Bosons with three-body repulsion on the body-centred cubic lattice at filling 1

Each site of the infinite body-centred cubic lattice holds any number of bosons, n = b†b. A site has 8 neighbours.
H = −Σ_⟨ij⟩ K_ij + Σ u_i, with K_ij = b_i†b_j + h.c. and u = −8n(n − 1) + 20n(n − 1)(n − 2).
Bound e, the lowest energy per site at mean density ⟨n⟩ = 1.

Bounds and percentage ranges are rounded outwards (lower ends down, upper ends up). Gaps and other percentages come from the printed numbers.

Anderson's bound writes H as a sum of overlapping cluster Hamiltonians h, each at least its lowest level. A chemical potential handles the density: replacing u by v = u + 8n shifts e by 8. Each h conserves N = Σ n, so small N can be diagonalized (levels at or near the minimum are rounded down, to certified floors). For the tail of large N, h is bounded by a sum of one-site floors, since ±K_ij ≤ n_i + n_j.
A bond has h = −K₁₂ + (1/8)(v₁ + v₂). On |1, 1⟩, |2, 0⟩ (symmetrized) it is [2, −2; −2, 0]. For N = 0…4 the lowest levels are 0, 0, −1.2361, −1.227, −0.87. For whole n the floor is 2.5n³ − 8.5n² + 6n ≥ 10n − 22 on each end, so h ≥ 10N − 44, which is at least 6 from N = 5 on. So e ≥ −8 + 4 × (−1.2361) ≥ −12.945.

For the star of bonds around a site, let h be 0.5u + 5.18n at the centre, plus the mean of 0.5u + 5.2n − 4K over its 8 neighbours. For N = 0…12 the lowest levels are 0, 0.245, −0.025, −0.136, −0.338, −0.487, −0.621, −0.715, −0.78, −0.8069, −0.8, −0.75, −0.658, and none is below −0.511 from there to N = 19. For whole n the floor is 10n³ − 34n² + 25.18n ≥ 5.6n − 16.84 on the centre and 1.25n³ − 4.25n² + 3.15n ≥ 5.6n − 11.9 on each of 8 tips, so h ≥ 5.6N − 112.04, which is at least −0.04 from N = 20 on. The stars add up to H with u replaced by u + 10.38n, so e ≥ −10.38 − 0.8069 ≥ −11.187.

Trial states bound e from above. The best Gutzwiller product of one-site states that was found has probabilities P(0), P(1), … ≈ 0.339, 0.326, 0.331, 0.004, <0.001, … with |⟨b⟩| = 0.86. From its unrounded amplitudes, on-site energy −5.0127 and hopping −5.9141 give e ≤ −10.926. Products of clusters of 2 sites, holding 1/8 of the bonds, give −10.935. Those of 4 sites, holding 1/4 of the bonds, give −10.943.

In the table, a cluster's bonds first have equal weights within a class, each with its share of its ends. Then each u, n and bond gets its own weight. The chemical potential is optimized for every entry. Sectors up to the listed N are certified one by one, on symmetric states, which hold the lowest level by Perron–Frobenius. Gaps from the reweighted bounds to −10.943 are relative to T = 5.93, the size of the hopping energy in the cluster product.
clusters | sites | N ≤ | states in the largest sector | e ≥ (equal) | e ≥ (reweighted) | gap | seconds
bonds | 2 | 24 | 13 | −12.945 | −12.945 | 34% | 0.1
4-rings | 4, 4 | 10 | 47 | −11.656 | −11.656 | 12% | 0.2
stars | 9 | 22 | 3262 | −11.187 | −11.187 | 4.1% | 3

For the stars, leaving the weights of n or of u unoptimized gives −11.187 or −11.187. With all weights free, also making equivalent sites agree on every P(n) up to n = 4 adds nothing visible. At the reweighted optimum (−11.187) the 9-site cluster has N = 9, and P(n) ≈ 0.338, 0.328, 0.330, 0.004, <0.001, … on a site of degree 8, against 0.339, 0.326, 0.331, 0.004, <0.001, … in the cluster product. Thus −11.187 ≤ e ≤ −10.943, and the Gutzwiller bound is too high by 0.28% to 4.5% of T.

With the hopping scaled by s, using reweighted stars:
s | e ≥ | Gutzwiller e ≤ | its largest |⟨b⟩|
1/4 | −8.078 | −7.999 | 0
1/2 | −8.551 | −8.371 | 0.67
3/4 | −9.711 | −9.520 | 0.81
5/4 | −12.782 | −12.453 | 0.89
3/2 | −14.446 | −14.052 | 0.90
2 | −17.900 | −17.385 | 0.92
As e is concave in s, the true hopping energy at s = 1 is at least (−17.9 + 10.943)/1 = −6.957 and at most (−10.943 + 9.711)/0.25 = −4.928.